Using the spin of an open shell in a 2-RDM bound: 5 electrons in 7 orbitals of V(CO)Cl⁻

V(CO)Cl⁻, bent to 120°. Bond lengths in Å: V–C 1.92; C–O 1.15. We keep 5 electrons in 7 localized ROHF/def2-SVP orbitals of the quartet, and freeze the other 50. Filled in the mean field: 1 = sd(V). Half filled: 2 = d(V), 3 = sd(V) + p(C) − p(O), 4 = d′(V). Empty: 5 = d′′(V), 6 = π*(V–C), 7 = d′′′(V).

H = Σ h_pq E_pq + ½ Σ (pq|rs)(E_pq E_rs − δ_qr E_ps), where E_pq = a_p†a_q + b_p†b_q, and a and b annihilate up and down electrons. Our bounds are for this finite model, defined by these rounded integrals, with h_pq = h_qp, (pq|rs) = (qp|rs) = (rs|pq) and all others zero. Repulsion integrals under 8 were replaced by their mean field. All energies are in millihartree.
h11 = −1348, h22 = −2068, h33 = −1400, h44 = −2060, h55 = −2001, h66 = −1295, h77 = −1800, h13 = 215, h15 = −27, h16 = 261, h17 = −295, h24 = −14, h35 = −31, h36 = −398, h37 = −149, h56 = −6, h67 = −92
(11|11) = 285, (11|22) = 376, (11|33) = 269, (11|44) = 379, (11|55) = 374, (11|66) = 278, (11|77) = 356, (22|22) = 713, (22|33) = 392, (22|44) = 663, (22|55) = 647, (22|66) = 429, (22|77) = 610, (33|33) = 361, (33|44) = 390, (33|55) = 383, (33|66) = 376, (33|77) = 372, (44|44) = 723, (44|55) = 663, (44|66) = 429, (44|77) = 597, (55|55) = 680, (55|66) = 417, (55|77) = 576, (66|66) = 428, (66|77) = 413, (77|77) = 593
(12|12) = 12, (13|13) = 23, (14|14) = 10, (15|15) = 14, (16|16) = 26, (17|17) = 33, (23|23) = 9, (24|24) = 28, (25|25) = 24, (26|26) = 12, (27|27) = 18, (34|34) = 12, (35|35) = 12, (36|36) = 120, (37|37) = 13, (45|45) = 19, (46|46) = 13, (47|47) = 23, (56|56) = 11, (57|57) = 24, (67|67) = 14
(11|13) = −26, (11|16) = −41, (11|17) = 39, (11|36) = 69, (11|37) = 19, (11|67) = 9, (22|13) = −73, (22|15) = 11, (22|16) = −93, (22|17) = 102, (22|24) = 14, (22|35) = 22, (22|36) = 146, (22|37) = 52, (22|67) = 30, (33|13) = −41, (33|16) = −37, (33|17) = 48, (33|36) = 9, (33|37) = 17, (33|67) = 17, (44|13) = −72, (44|15) = 17, (44|16) = −99, (44|17) = 106, (44|24) = 14, (44|35) = 11, (44|36) = 153, (44|37) = 45, (44|56) = −9, (44|67) = 20, (55|13) = −69, (55|15) = 9, (55|16) = −93, (55|17) = 95, (55|24) = 25, (55|35) = 16, (55|36) = 150, (55|37) = 47, (55|67) = 25, (66|13) = −52, (66|16) = −47, (66|17) = 58, (66|37) = 19, (66|57) = −10, (66|67) = 16, (77|13) = −67, (77|16) = −85, (77|17) = 97, (77|35) = 15, (77|36) = 124, (77|37) = 45, (77|67) = 24
(13|16) = 18, (13|17) = −17, (13|36) = −16, (15|57) = 8, (16|17) = −21, (16|36) = −40, (16|37) = −9, (17|36) = 28, (23|26) = 9, (24|36) = 8, (34|46) = 11, (35|56) = 9, (36|37) = 21

How cheaply can we narrow the window on the energy E of the lowest quartet, and how much comes from its spin alone? The variational 2-RDM (two-electron reduced density matrix) lower bound, or bootstrap, is a semidefinite program. Its unknowns are the one- and two-body moments (expectation values), and it minimizes ⟨H⟩ under conditions that the true state meets. The moments that it finds, the minimizer, need not be those of any state. They can be taken real, and averaged over spin rotations and the changes of orbitals' signs that leave H unchanged. For an open shell, averaging over rotations makes the program smaller but the bound weaker. We start with the sum rules ⟨N⟩ = 5, ⟨E_pq N⟩ = 5⟨E_pq⟩ and ⟨S²⟩ = 15/4, and with ⟨O†O⟩ ≥ 0 for every O that removes two electrons (the P condition), adds two (Q) or moves one (G). Our plan from the start is to take the state with Sz = S in place of the average over rotations. In the first step we compare that with some cheap conditions, and then we set a target for the gap. At each later step we try further conditions, going on to larger ones, up to a limit, if none gains much. We shortlist them by their results, and from that list keep the cheapest that meets the target, or else the cheapest that gains at least three quarters as much as the best.

For orbital 1, say, α1 = a1†a1, β1 = b1†b1, α1′ = 1 − α1, n1 = E11, m1 = 2 − n1, q1 = n1 − 1, S1 is its spin, and s1 and d1 project on single and double occupation. A configuration lists the number of electrons in each orbital. The upper bound comes from a trial state, here the lowest quartet eigenvector, at −4561.291. Its main configurations, with their weights rounded down, are 2111000 76.9%, 1121000 16.1%, 1101020 2.6%, 1101011 0.85%, 1111010 0.66%, 0121001 0.63%. Numbers are computed in floating point unless they are called proved. Proved bounds are rounded outwards. Unproved energies and gains can be off by 1 in their last digit, as we round them so that they add up. Working uses the printed numbers, an expectation value given without working uses the unrounded moments, and a 0 may be a small number rounded.

Step 1. P, Q and G give −4573.175, which leaves a gap of 11.884. We show a few of the moments, rounded, in units of 10⁻⁴. We mostly pick ones that differ a lot from the trial state's, or that a test below depends on.
moment | meaning | trial state | minimizer
m1 | holes in sd(V) | 2486 | 4685
n5 | electrons in d′′(V) | 29 | 1667
q3 | excess electrons in orbital 3 | 1327 | 2647
s2 | d(V) singly occupied | 10000 | 9225
S1·S2 | spin correlation of sd(V) and d(V) | 488 | 1040
S1·S4 | spin correlation of sd(V) and d′(V) | 486 | 1028
E63 | an electron from orbital 3 to π*(V–C) | −264 | −117
Against the trial state, the minimizer changes the terms of H that move no electrons by +42.35. Among the others, it saves most on moving an electron from orbital 3 to π*(V–C) (−19.04), then a pair from orbital 3 to π*(V–C) (−8.71), then an electron from sd(V) to d′′′(V) (−7.26).

In this step we search separately for inequalities that involve the total spin, and reserve up to two numbered tests for them, even if other kinds of test promise more. To find the other numbered tests, we scan thousands of simple inequalities at the minimizer, and pick a few that it breaks, favouring short ones with a large estimated gain.

(1) Let T = S1 + S7, the spin of sd(V) and d′′′(V), and R = S − T. They must couple to spin 3/2, so T·S = ½(S² + T² − R²) is 0 if T² = 0, and otherwise has these ranges: T² = ¾, −¾ to 5/4; T² = 2, −3/2 to 5/2. So 5 T² − 3 T·S ≥ 0.
⟨T²⟩ = ⟨¾ s1 + ¾ s7 + 2 S1·S7⟩ = ¾(4094) + ¾(527) + 2(−167) ≈ 3132
⟨T·R⟩ = ⟨S1·S2 + S1·S3 + S1·S4 + S1·S5 + S1·S6 + S2·S7 + S3·S7 + S4·S7 + S5·S7 + S6·S7⟩ = 1040 + 435 + 1028 + 70 + (−201) + 92 + (−128) + 133 + 62 + (−22) = 2509
With T·S = T² + T·R, ⟨5 T² − 3 T·S⟩ = ⟨2 T² − 3 T·R⟩ = 2(3132) − 3(2509) = −1263, which is impossible. The trial state gives 376. Mixing in 1263/1639 ≈ 77% of the trial state would repair it, so alone it can close at most that much of the gap.

(2) While d(V) holds one electron, the other orbitals have spin 1 or 2, to make 3/2 in all. Then S2·S = ½(S² + S2² − (S − S2)²) is 5/4 or −¾. So S2·S ≤ (5/4) s2.
⟨S2·S⟩ = ⟨¾ s2 + S1·S2 + S2·S3 + S2·S4 + S2·S5 + S2·S6 + S2·S7⟩ = ¾(9225) + 1040 + 1569 + 2139 + 304 + (−190) + 92 ≈ 11873
⟨(5/4) s2 − S2·S⟩ = (5/4)(9225) − 11873 ≈ −342, which is impossible. The trial state gives 34.

(3) X = q3 + n6, the electrons in orbital 3 and π*(V–C) less 1, takes integer values, so X² ≥ X.
⟨X⟩ = ⟨q3 + n6⟩ = 2647 + 1295 = 3942
⟨X²⟩ = ⟨1 + n6 − s3 + 2 d6 + 2 q3n6⟩ = 10000 + 1295 − 6747 + 2(502) + 2(−974) = 3604
⟨½X(X − 1)⟩ = ½(3604) − ½(3942) = −169, which is impossible. The trial state gives 78.

Erdahl's T1 condition is ⟨O†O + OO†⟩ ≥ 0 for any sum O of products of three annihilators. The three-body terms cancel. T2 is like T1, but for products of a creator followed by two annihilators. T2′ extends T2 by letting each of its two squares add its own single annihilators, on any of the same orbitals, to O. Braces limit O to some orbitals. Three sets in braces give the orbitals for each of O's three factors. Doublet or quartet limits O to that spin. We can ask that a few orbitals have a positive reduced density matrix, with only the electron numbers and spins that the other orbitals can complete. Its higher moments are new unknowns, shared with any other condition on those orbitals.
A condition's cost is its number of Lagrange multipliers: one for an equation or inequality, and r(r + 1)/2 for each spin block with r rows, which makes 3724 for P, Q and G. Its least eigenvalue is that of its matrix at the current minimizer, in the moments' units, with a row for each distinct product of operators. Its gain is the rise in the bound when we add it and solve again. A density matrix has a row for each allowed state. Higher moments are chosen to make the least eigenvalue as large as possible, even where kept conditions share them.
Instead of averaging over rotations, we can take the member |ψ⟩ of the multiplet with Sz = S. Its up and down moments are then separate unknowns, the sum rules say that N↑ − 4, N↓ − 1 and S₊ = Σ a_p†b_p annihilate it, and each block has one change in Sz instead of one spin.
To search for good orbitals for a type of condition, we estimate the gains of many choices, solve with up to three of the most promising, and list the best. Other candidates may just take the orbitals of a numbered test. In all we solve with 17 conditions, and list 11.
condition | cost | least eigenvalue | gain
(1) alone | 1 | – | 0.194
(2) alone | 1 | – | 0.081
(2) for every choice of orbitals | 7 | – | 0.344
density matrix of {3,6} | 14 | −72 | 0.503
(3) for every choice of orbitals | 21 | – | 0.111
(1) for every choice of orbitals | 21 | – | 0.207
quartet T2 on {1,3,6,7} | 300 | −90 | 0.407
density matrix of {1,3,4,6} | 437 | −24 | 4.618
T2′ on {1,3,4,6} | 2928 | −305 | 1.547
T1 on {1,2,6}{1,2,3,6,7}{1,3,4,5,6} | 3332 | −430 | 3.011
P, Q and G for Sz = S | 10675 | – | 10.965
Taking Sz = S gains most in this table, but we put a low cap on the others' cost. Adding all of T1 instead would gain 4.076 at a cost of 6958. As planned, we take Sz = S from now on, and the gap falls to 0.919. We set a target of 0.1.

Step 2.
moment | meaning | trial state | minimizer
n5 | electrons in d′′(V) | 29 | 304
q4 | excess electrons in d′(V) | 0 | −120
q4n5 | excess electrons in d′(V) times electrons in d′′(V) | 0 | −141
α3 − β3 | spin density of orbital 3 | 7812 | 7601
α5 − β5 | spin density of d′′(V) | 9 | 247

The negative eigenvalues of the whole T1 matrix, over spin orbitals, add up to −1042 in those units, with most weight on products of the orbitals 115 (7%), 135 (7%), 267 (5%) and 237 (5%). Those of T2 add up to −4047, led by 6†15 (3%), 1†46 (3%), 1†27 (3%) and 7†15 (3%).

(4) X = α3 + α6 − α1′ − β2 − β4 takes integer values, so X(X − 1) ≥ 0.
⟨½X(X − 1)⟩ = ⟨α1′ + β2 + β4 + α1′β2 − α1′α3 + α1′β4 − α1′α6 − β2α3 + β2β4 − β2α6 − α3β4 + α3α6 − β4α6⟩ = 297 + 27 + 31 + 1 − 191 + 1 − 174 − 26 + 0 − 19 − 31 + 87 − 24 = −21, which is impossible. The trial state gives 0.6.

(5) This tests the amplitude for moving an electron from sd(V) to d′′(V) with the T1 operators u = a4b4a5 and v = a1a4b4, writing (u,v) for ⟨u†v + vu†⟩.
(u,u) = ⟨α4β4α5 + α4′β4′α5′⟩ = ⟨1 − α4 − β4 − α5 + α4β4 + α4α5 + β4α5⟩ = 10000 − 9848 − 31 − 275 + 1 + 138 + 7 = −8, which is already impossible
(v,v) = ⟨α1α4β4 + α1′α4′β4′⟩ = ⟨α1′ − α1′α4 − α1′β4 + α4β4⟩ = 297 − 212 − 1 + 1 = 85
(u,v) = ⟨−a5†a1 + a5†a1α4 + a5†a1β4⟩ = −(−101) + (−134) + (−3) = −36
For O = 3u + v, (O,O) = 9(−8) + 85 + 6(−36) = −203, which is impossible. The trial state gives 0.

Spin-resolved P, Q and G count only the part of O|ψ⟩ whose spin equals its Sz = M ≥ 0. With O′ = [S₊, O] and O″ = [S₊, O′], its squared norm is ⟨O†O⟩ − ⟨O′†O′⟩/(2M + 2) + ⟨O″†O″⟩/(2(2M + 2)(2M + 3)).
We solve with 11 conditions, and list 9.
condition | cost | least eigenvalue | gain
(5) alone | 1 | – | 0.045
(4) alone | 1 | – | 0.049
density matrix of {1,4,5} | 116 | – | 0.064
density matrices of {1,3,6}, {1,3,7}, {1,6,7} and {3,6,7} | 464 | – | 0.292
T1 on {1,3,6,7} | 620 | −39 | 0.229
spin-resolved P | 1687 | −19 | 0.025
spin-resolved Q | 1687 | 0 | 0.000
T2′ on {1,3,5,6,7}†{1}{1,6,7} | 2180 | −19 | 0.057
spin-resolved G | 7301 | −8.6 | 0.091
We keep the density matrices of {1,3,6}, {1,3,7}, {1,6,7} and {3,6,7}, and the gap falls to 0.627.

Step 3.
moment | meaning | trial state | minimizer
n5 | electrons in d′′(V) | 29 | 260
q4n5 | excess electrons in d′(V) times electrons in d′′(V) | 0 | −122
α4 − β4 | spin density of d′(V) | 9966 | 9843
α5 − β5 | spin density of d′′(V) | 9 | 208
E63 | an electron from orbital 3 to π*(V–C) | −264 | −267

The negative eigenvalues of T1 add up to −866, led by 135 (10%), 115 (8%), 267 (7%) and 237 (5%). Those of T2 add up to −3346, led by 7†15 (4%), 1†27 (3%), 1†46 (3%) and 6†15 (3%).

(6) This tests the amplitude for moving an electron from sd(V) to d′′(V) with the T1 operators u = a4b4a5, v = a1a4b4 and w = a2b4a5.
(u,u) = ⟨α4β4α5 + α4′β4′α5′⟩ = ⟨1 − α4 − β4 − α5 + α4β4 + α4α5 + β4α5⟩ = 10000 − 9867 − 24 − 234 + 1 + 117 + 4 = −3, which is already impossible
(v,v) = ⟨α1α4β4 + α1′α4′β4′⟩ = ⟨α1′ − α1′α4 − α1′β4 + α4β4⟩ = 295 − 217 − 1 + 1 = 78
(w,w) = ⟨α2β4α5 + α2′β4′α5′⟩ = ⟨1 − α2 − β4 − α5 + α2β4 + α2α5 + β4α5⟩ = 10000 − 9895 − 24 − 234 + 24 + 156 + 4 = 31
(u,v) = ⟨−a5†a1 + a5†a1α4 + a5†a1β4⟩ = −(−61) + (−93) + (−2) = −34
(u,w) = ⟨−a4†a2 + a4†a2β4 + a4†a2α5⟩ = −(−42) + (−1) + (−58) = −17
(v,w) = ⟨−a2†a5†a4a1⟩ = 26
For O = 4u + v + w, (O,O) = 16(−3) + 78 + 31 + 8(−34) + 8(−17) + 2(26) = −295, which is impossible. The trial state gives 13.6.

We solve with 16 conditions, and list 11.
condition | cost | least eigenvalue | gain
(6) alone | 1 | – | 0.048
density matrices of {1,2,3}, {1,2,4}, {1,2,5} and {1,5,7} | 464 | – | 0.033
T1 on {1,3,6,7} | 620 | −11 | 0.048
T1 on {1,2,4,5} | 620 | −20 | 0.068
spin-resolved P | 1687 | −3.2 | 0.006
spin-resolved Q | 1687 | 0 | 0.000
T2′ on {5,6,7}†{1,6,7}{1,6,7} | 2070 | −30 | 0.011
T1 on {1,2,3,4,5} | 2660 | −20 | 0.103
T2′ on {5,6,7}†{1,5,6,7}{1,5,6,7} | 5892 | −38 | 0.035
T1 on {2,4}{1,2,3,4,6}{2,4,5,6,7} | 6468 | −38 | 0.204
spin-resolved G | 7301 | −6.5 | 0.039
We keep T1 on {2,4}{1,2,3,4,6}{2,4,5,6,7}, and the gap falls to 0.423.

Step 4.
moment | meaning | trial state | minimizer
n5 | electrons in d′′(V) | 29 | 189
m1n5 | holes in sd(V) times electrons in d′′(V) | 44 | 271
α4 − β4 | spin density of d′(V) | 9966 | 9864
α5 − β5 | spin density of d′′(V) | 9 | 138
E71E63 | electrons from sd(V) to d′′′(V) and from orbital 3 to π*(V–C) | −1056 | −1141
Against the trial state, the minimizer changes the terms of H that move no electrons by +1.69. Among the others, it saves most on moving two electrons from sd(V) and orbital 3 to π*(V–C) and d′′′(V) (−0.61), then an electron from orbital 3 to π*(V–C) (−0.43).

The negative eigenvalues of T1 add up to −320, led by 115 (13%), 135 (8%), 267 (7%) and 136 (6%). Those of T2 add up to −1770, led by 7†15 (5%), 1†47 (3%), 6†15 (3%) and 7†17 (3%).

(7) This tests the amplitude for moving two electrons from sd(V) and orbital 3 to π*(V–C) and d′′′(V) with the T1 operators u = a1a3a5, v = a1a3a7, w = a1a3a6 and x = a5a6a7.
(u,u) = ⟨α1α3α5 + α1′α3′α5′⟩ = ⟨α1′ − α1′α3 − α1′α5 + α3α5⟩ = 62
(v,v) = ⟨α1α3α7 + α1′α3′α7′⟩ = ⟨α1′ − α1′α3 − α1′α7 + α3α7⟩ = 8
(w,w) = ⟨α1α3α6 + α1′α3′α6′⟩ = ⟨α1′ − α1′α3 − α1′α6 + α3α6⟩ = 28
(x,x) = ⟨α5α6α7 + α5′α6′α7′⟩ = ⟨1 − α5 − α6 − α7 + α5α6 + α5α7 + α6α7⟩ = 9309
(u,v) = ⟨−a7†a5α1′ + a7†a5α3⟩ = −16
(u,w) = ⟨−a6†a5α1′ + a6†a5α3⟩ = 11
(u,x) = ⟨a6†a7†a3a1⟩ = 758
(v,w) = ⟨−a7†a6α1′ + a7†a6α3⟩ = 12
(v,x) = ⟨a5†a6†a3a1⟩ = 26
(w,x) = ⟨−a5†a7†a3a1⟩ = 1
For O = 13u + 11v − 6w − x, (O,O) = 169(62) + 121(8) + 36(28) + 9309 + 286(−16) − 156(11) − 26(758) − 132(12) − 22(26) + 12(1) = −6381, which is impossible. The trial state gives 2172. So alone it can close at most 6381/8553 ≈ 75% of the gap.

We solve with 11 conditions, and list 9.
condition | cost | least eigenvalue | gain
(7) alone | 1 | – | 0.008
T1 on {1,5}{3,6}{5,6,7} | 884 | −29 | 0.042
spin-resolved Q | 1687 | 0 | 0.000
spin-resolved P | 1687 | −1.8 | 0.002
T1 on {1,3,5,6,7} | 2660 | −53 | 0.266
T1 on {1,2,3,4,5} | 2660 | −2.1 | 0.001
T2′ on {1,5,6,7}†{1,7}{1,5,6,7} | 6272 | −43 | 0.049
T2 on {5,6,7}†{1,3,6}{5,6,7} | 6300 | −9.9 | 0.010
spin-resolved G | 7301 | −1.8 | 0.015
The last addition has cut the gain of T1 on {1,2,3,4,5} from 0.103 to 0.001. We keep T1 on {1,3,5,6,7}, and the gap falls to 0.157.

Step 5. The unit is now 10⁻⁵.
moment | meaning | trial state | minimizer
n5 | electrons in d′′(V) | 295 | 1112
s4 | d′(V) singly occupied | 100000 | 99529
α4 − β4 | spin density of d′(V) | 99665 | 99174
α5 − β5 | spin density of d′′(V) | 90 | 800
E71E63 | electrons from sd(V) to d′′′(V) and from orbital 3 to π*(V–C) | −10565 | −11032

The negative eigenvalues of T1 add up to −323, led by 267 (20%), 127 (14%), 236 (8%) and 257 (6%). Those of T2 add up to −3500, led by 7†17 (4%), 6†36 (4%), 6†16 (3%) and 7†16 (3%).

We solve with 10 conditions, and list 9.
condition | cost | least eigenvalue | gain
density matrix of {1,2,3} | 116 | – | 0.000
density matrices of {1,2,3}, {1,2,4}, {1,2,5} and {1,2,6} | 464 | – | 0.000
T2 on {3,6,7}†{1,6}{3,7} | 1488 | −16 | 0.002
spin-resolved Q | 1687 | 0 | 0.000
spin-resolved P | 1687 | −6.8 | 0.002
spin-resolved G | 7301 | −10 | 0.006
T1 on {1,2,3,4,6,7} | 8610 | −64 | 0.009
T2 on {1,3,5,6,7}†{1,3,6,7}{1,3,6,7} | 13140 | −63 | 0.052
T2′ on {1,3,5,6,7}†{1,3,7}{1,3,6,7} | 14270 | −101 | 0.081
We keep T2′ on {1,3,5,6,7}†{1,3,7}{1,3,6,7}, and the gap falls to 0.076.

That meets the target. All three spin-resolved conditions, in place of our additions, would leave 0.815. Leaving out each addition in turn would lose 0.002, 0.129, 0.108 and 0.081. So the density matrices of {1,3,6}, {1,3,7}, {1,6,7} and {3,6,7}, the costliest that the target can spare, could now be dropped, which would save 464 and leave a gap of 0.078. For comparison, P, Q and G for Sz = S would leave 0.188 with all of T1 at a cost of 23016, or 0.000 with all of T2′ at a cost of 276276.

For the conditions that we kept, the Lagrange multipliers write H as a constant plus terms with nonnegative expectation values (a sum-of-squares certificate, too long to print). Rounding them and the trial state, checking in exact arithmetic and rounding the result outwards proves −4561.367 ≤ E ≤ −4561.290.
Evaluating the certificate in the trial state shows where the remaining gap is, rounded so as to add up: 0.002 in P, 0.031 in G, 0.002 in the density matrices of {1,3,6}, {1,3,7}, {1,6,7} and {3,6,7}, 0.002 in T1 on {2,4}{1,2,3,4,6}{2,4,5,6,7}, 0.018 in T1 on {1,3,5,6,7} and 0.021 in T2′ on {1,3,5,6,7}†{1,3,7}{1,3,6,7}. The other condition has under 0.001.